The 5gδ level of LiHe⁴⁺ at R = 15 bohr

An electron in ℝ³ has H = −½Δ − 3/r_A − 2/r_B in atomic units, with A and B fixed 15 apart. In ξ = (r_A+r_B)/15 and η = (r_B−r_A)/15, 5gδ has axial angular momentum m = 2, no node in ξ and 2 nodes in η. We enclose the 5gδ eigenvalue E.

Bounds are rounded outwards (lower ones down, upper ones up). Gaps and percentages come from the printed numbers, unless stated otherwise.

At R = 0 the level is the 5g state of charge 5, at −1/2. 3dδ, 4fδ and 5gδ never cross, so at large R they end at −1/2 (n = 3 on A), −9/32 (n = 4 on A) and −2/9 (n = 3 on B), 5gδ with parabolic numbers n₁ = 0, n₂ = 0.

With E = −(2/225)p², 2r_Ar_B(H−E) splits into
X = −∂(ξ²−1)∂ + 4/(ξ²−1) + p²(ξ²−1) − 75ξ on ξ > 1 and Y = −∂(1−η²)∂ + 4/(1−η²) + p²(1−η²) − 15η on |η| < 1.
Let α be X's lowest eigenvalue, and β Y's third. Both grow with p, and they cancel at the p of 5gδ. So any p and λ with α ≥ λ ≥ −β prove E ≥ −(2/225)p², and the reverse inequalities prove the reverse.

For a lower bound take p = 6.9 and λ = −48.5, and put ν = 75/2p = 125/23 and x = 13.8(ξ−1). Expand in Laguerre functions, f = x e^(−x/2) Σ cₖLₖ⁽²⁾(x), whose squared norms go as the binomials C(k+2,2). X is the diagonal 27.6(k+3/2) − ν(ν−1) − 75, plus D†D with D = x d/dx + x/2 − 102/23, minus 27.6/(x+27.6). D†D is a sum of squares that link neighbouring k. The last term is −1 plus more squares, since f²x/(x+27.6) is the minimum of (f−d)² + xd²/27.6 over a second series d with coefficients dₖ. Dropping the squares that reach k ≥ 3 can only lower X + 48.5. It leaves a diagonal tail ≥ 72.5 and this form, exact in the proof and rounded here:
−10.20c₀² + 52.19c₁² + 270.0c₂² + (3.435c₀ + 3c₁)² + 3(2.435c₁ + 4c₂)² + (c₀ − d₀)² + 3(c₁ − d₁)² + 6(c₂ − d₂)² + 0.1087(d₀ − d₁)² + 0.4348(d₁ − d₂)².
Gaussian elimination, here and below on the exact form, gives the pivots 1.11 (d₀), 1.69 (c₀), 3.53 (d₁), 17.6 (c₁), 6.38 (d₂), 271 (c₂). Each negative one counts an eigenvalue under λ, and with no negative pivot, α ≥ −48.5.

On series Σ (2l+1)uₗPₗ⁽²⁾(η) of associated Legendre functions, Y − 48.5 has the form Σ C(l+2,4)[(2l+1)(l²+l−63.5)uₗ² + 15(l+3)(uₗ−uₗ₊₁)² + 47.61(l+3)(l+4)(uₗ−uₗ₊₂)²/(2l+3)]. Dropping the squares that reach l ≥ 10 leaves a tail ≥ 46.5 and this symmetric 8×8 band matrix:
l | diagonal | to l+1 | to l+2 | pivot
2 | −8.457 | −75 | −204.0 | −8.46
3 | −166.6 | −450 | −1111 | 499
4 | −7.784 | −1575 | −3636 | 1208
5 | 3217 | −4200 | −9229 | −1010
6 | 17717 | −9450 | −19996 | 6803
7 | 62220 | −18900 | −38816 | 128486
8 | 103891 | −34650 | – | 24486
9 | 239621 | – | – | 124962
With 2 negative pivots, β ≥ 48.5 and E ≥ −(2/225)(6.9)² ≥ −0.4232.

For an upper bound keep every square, but set the coefficients with k ≥ 3 or l ≥ 10 to zero, which can only raise α and β. At p = 6.85, λ = −48.6 and ν = 750/137, X + 48.6 gives
−10.80c₀² + 49.81c₁² + 264.0c₂² + (3.474c₀ + 3c₁)² + 3(2.474c₁ + 4c₂)² + 6(1.474c₂)² + (c₀ − d₀)² + 3(c₁ − d₁)² + 6(c₂ − d₂)² + 0.1095(d₀ − d₁)² + 0.4380(d₁ − d₂)² + 1.095d₂²,
with pivots 1.11 (d₀), 1.38 (c₀), 3.53 (d₁), −0.251 (c₁), 7.79 (d₂), 3654 (c₂), so α < −48.6. Y − 48.6 gives Σ C(l+2,4)[(2l+1)(l²+l−63.6)uₗ² + 15(l+3)(uₗ−uₗ₊₁)² + 46.9225(l+3)(l+4)(uₗ−uₗ₊₂)²/(2l+3)]:
l | diagonal | to l+1 | to l+2 | pivot
2 | −11.90 | −75 | −201.1 | −11.9
3 | −186.1 | −450 | −1095 | 286
4 | −76.73 | −1575 | −3583 | 990
5 | 3030 | −4200 | −9096 | −3578
6 | 17285 | −9450 | −19707 | 4865
7 | 61337 | −18900 | −38256 | 49603
8 | 171703 | −34650 | – | −11639
9 | 412861 | – | – | 1.08×10⁶
With 3 negative pivots, β < 48.6 and E < −0.4170.

Keeping N Laguerre and L Legendre terms, and tuning p, gives these bounds on E. The spreads are the distances between the two bounds on α, and on β, at the true p.
N | L | α spread | β spread | lower | upper | gap/(−E) | time
0 | 0 | – | – | −1.46 | none | – | 6 ms
2 | 4 | 0.4 | 27 | −0.793 | −0.385 | 98% | 9 ms
2 | 6 | 0.4 | 2 | −0.439 | −0.413 | 6.2% | 8 ms
3 | 8 | 0.002 | 0.3 | −0.4203 | −0.4180 | 0.55% | 9 ms
3 | 10 | 0.002 | 0.006 | −0.418226 | −0.418162 | 0.015% | 7 ms
4 | 12 | 8×10⁻⁷ | 6×10⁻⁵ | −0.41816837 | −0.41816792 | 0.00011% | 10 ms
4 | 14 | 8×10⁻⁷ | 3×10⁻⁷ | −0.4181679580 | −0.4181679497 | 2.0×10⁻⁶% | 10 ms
The first row, with no squares, solves 6p + 37.5/p − 1406.25/p² = 71. With long cuts but one whole group of squares omitted, the bound is −0.967 without p²(1−η²) (131% too low), −0.496 without 15(1−η) (19% too low), −0.486 without D†D (16% too low) and −0.41908 without the differences of the dₖ (0.22% too low).

Uncertified, the eigenfunctions of X and Y for 5gδ have ⟨ξ⟩ = 1.286, ⟨ξ²⟩ = 1.681, ⟨η⟩ = −0.443 and ⟨η²⟩ = 0.496. So ⟨1/r_A⟩ = (2/15)(1.286 − 0.443)/(1.681 − 0.496) = 0.0949, ⟨1/r_B⟩ = (2/15)(1.286 + 0.443)/(1.681 − 0.496) = 0.195. Their unrounded values give ⟨−½Δ⟩ = 0.256 and, by the virial theorem, dE/dR = 0.011.

Going through the components of 5g, cuts that reach a gap of 0.01% before rounding give:
level | ξ, η nodes | p | N | L | E
5gσ | 0, 4 | 8.7 | 3 | 15 | [−0.66803, −0.66801]
5gπ | 0, 3 | 7.3 | 3 | 12 | [−0.47544, −0.47539]
5gδ | 0, 2 | 6.9 | 3 | 11 | [−0.41819, −0.41816]
5gφ | 0, 1 | 6.1 | 4 | 9 | [−0.33194, −0.33191]
5gγ | 0, 0 | 5.8 | 3 | 8 | [−0.30325, −0.30322]
This proves 5gσ < 5gπ < 5gδ < 5gφ < 5gγ.